Bose–Hubbard model on the diamond lattice at fixed chemical potential: moment bootstrap

Each site of the infinite diamond lattice holds any number of bosons, n = b†b. A site has 4 neighbours.
H = −Σ_⟨ij⟩ (b_i†b_j + h.c.) + 15 Σ n_i(n_i − 1) − 12 Σ n_i.
Bound e, the lowest energy per site over all particle numbers.

Bounds and proved ranges are rounded outwards (lower ends down, upper ends up). Gaps come from the rounded bounds.

For a first lower bound, dropping (b_i − b_j)†(b_i − b_j) ≥ 0 from every bond leaves 15n(n − 1) − 16n on each site. For n = 0, 1, 2, … this convex function starts 0, −16, −2, 42, so e ≥ −16.

Trial states give the upper bounds −12 from mean-field theory, which has n = 1; −12.099 from a product of clusters of 4 sites. A pair gas starts from n = 1 everywhere, with energy −12. Exciting a bond to the normalized first-order correction to its two sites costs Δ = 30, with matrix element τ = 2. Let ψ be the square root of a distribution that excites disjoint bonds with weight y² each, y = 0.065. As ψ ≥ 0 and no off-diagonal element of H is positive, other hops can be dropped, and a bond that is excited with probability w adds at most w(Δ − 2τ/y). The monomer–dimer recursion gives w ≥ 0.004104. With 2 bonds per site that adds at most −0.258, so e ≤ −12.258.

The bootstrap works with the moments of a large periodic lattice's ground state, which stays a ground state when averaged over the space group, complex conjugation and the global phase. Let 1 be a neighbour of site 0, and average over the choices. Then
e = −12⟨n⟩ + 15⟨b†²b²⟩ − 4⟨b₀†b₁⟩.
Minimizing this under constraints that the ground state obeys gives a lower bound. For any operators O, the matrix ⟨O†O′⟩ is positive (positivity), and ⟨[H, O]⟩ = 0 (stationarity). As no O can lower the energy, the matrix G(O, O′) = ½⟨O†[H, O′] + O′†[H, O]⟩ is positive too (stability). For example,
G(b, b) = 12⟨n⟩ − 30⟨b†²b²⟩ + 4⟨b₀†b₁⟩
G(b†, b†) = −12 + 48⟨n⟩ + 30⟨b†²b²⟩ − 4⟨b₀†b₁⟩
G(n, n) = 4⟨b₀†b₁⟩
G(b², b²) = −6⟨b†²b²⟩ − 60⟨b†³b³⟩ + 8⟨b₀†²b₀b₁⟩
G(b†b², b†b²) = −18⟨b†²b²⟩ − 78⟨b†³b³⟩ − 30⟨b†⁴b⁴⟩ + 8⟨b₀†²b₀b₁⟩ + 4⟨b₀†³b₀²b₁⟩
G(b†², b†²) = 12 + 384⟨n⟩ + 366⟨b†²b²⟩ + 60⟨b†³b³⟩ − 16⟨b₀†b₁⟩ − 8⟨b₀†²b₀b₁⟩
G(b, b†b²) = −18⟨b†²b²⟩ − 30⟨b†³b³⟩ + 4⟨b₀†²b₀b₁⟩

The first rung is positivity for the operators 1, b₀², b₀³, and b, b† and n on site 0 and its 4 neighbours. Later rungs add stationarity and stability, which grow with the moments in use, and these groups of operators with their adjoints (not counting any that the first rung has):
hops (8 operators): b_i†b_j, n_j on bonds at site 0
far (24 operators): b within two steps
two-step (36 operators): b_i†b_k for two-step paths that contain site 0
cubics (42 operators): b_i, n_i b_i, n_i b_j, b_i†b_j² on the hops' bonds
pairs (17 operators): b_i², b_i b_j there
quartics (25 operators): b_i†²b_i², b_i†²b_i b_j, n_i n_j there
integers: ⟨O†(n₀ − m)(n₀ − m − 1)O′⟩ is positive, for m = 0…3 and O of degree 2 or less
Each dual certificate is checked in interval arithmetic. Its residual is controlled by a priori bounds ⟨b†ᵏbᵏ⟩ ≤ 1.6, 0.82, 0.19, 0.078, … for k = 1, 2, …, which follow from G(bᵏ, bᵏ) ≥ 0.

Each row keeps the earlier constraints. Where there was a choice, the first column shows the gap that each candidate would leave, and the best was taken. Gaps to −12.258 are relative to the size of the best trial state's retained hopping energy, which is 0.505.
gap if added | added | moments | largest matrix | e ≥ | gap | seconds (other candidates excluded)
– | first rung | 7 | 6 | −16.017 | 744% | 0.02
– | stationarity and stability | 11 | 6 | −16.017 | 744% | 0.02
hops 99%, far 744%, two-step 419%, cubics 75%, pairs 744%, quartics 633%, integers 741% | cubics | 35 | 26 | −12.639 | 75% | 0.05
hops 37%, far 66%, two-step 56%, pairs 70%, quartics 38%, integers 31% | integers | 52 | 26 | −12.414 | 31% | 0.08
hops 29%, far 15%, two-step 31%, pairs 31%, quartics 31% | far | 80 | 38 | −12.334 | 15% | 0.1
hops 15%, two-step 15%, pairs 15%, quartics 15% | pairs | 93 | 38 | −12.332 | 15% | 0.5
hops 15%*, two-step 15%, quartics 13% | quartics | 106 | 38 | −12.325 | 13% | 0.4
hops 11%, two-step 11% | hops | 240 | 39 | −12.314 | 11% | 1
– | two-step | 251 | 75 | −12.303 | 8.9% | 0.9
The last rung has 28 stationarity equations. Its gap is 59% without stability, 15%* without quartics, 14% without cubics, 13% without far, 11% without hops, 11% without two-step, 9.1% without stationarity, 9.1% without integers and still 8.9% without pairs. An asterisk means that the solver stalled short of the optimum, and the entry is the best that was certified with those constraints or some of them.

Some optimal moments of the first and last rungs follow. They are uncertified, and quantities at an optimum use their unrounded values. Extremizing a moment on the last rung, with the energy held below the best trial state's, proves a range for it. A dash marks a first-rung moment that isn't in e.
moment | first rung | last rung | proved range
⟨n⟩ | 1.033 | 0.999 | 0.987 to 1.003
⟨b†²b²⟩ | 0.034 | 0.026 | 0.015 to 0.032
⟨b₀†b₁⟩ | 1.033 | 0.175 | 0.124 to 0.212
⟨n₀n₁⟩ | – | 0.991 | 0.966 to 1.002
⟨b†³b³⟩ | – | 0.00020 | 0.0000001 to 0.00052
At the last optimum, G(b, b†b²)² ≤ G(b, b) G(b†b², b†b²) reads 0.103² ≤ 11.9 × 0.253. The bounds leave open whether the density is exactly 1. Maximizing e under the same constraints, with no trial state, gives e ≤ −12.058. In all, −12.303 ≤ e ≤ −12.258. Fitted to the last rung's moments, the operator A ≈ b₀ + 30.2n₀b₀ − 1.75 Σ_j b_j − 0.3n₀ Σ_j b_j − 1.03 Σ_j n_j b_j has ⟨A†A⟩ = 0.057 before rounding, against 1.0 for its first term alone, so its square is a nearly tight constraint.

With stationarity, stability, cubics, integers and far added, at other chemical potentials:
coefficient of Σ n | e ≥ | trial state's e | ⟨n⟩
3 | −0.177 | −0.082 | 0.08 to 0.33
−9/2 | −4.89 | −4.75 | 0.79 to 1.01
−39/2 | −19.849 | −19.758 | 0.996 to 1.080
−27 | −29.36 | −28.26 | 1.14 to 1.71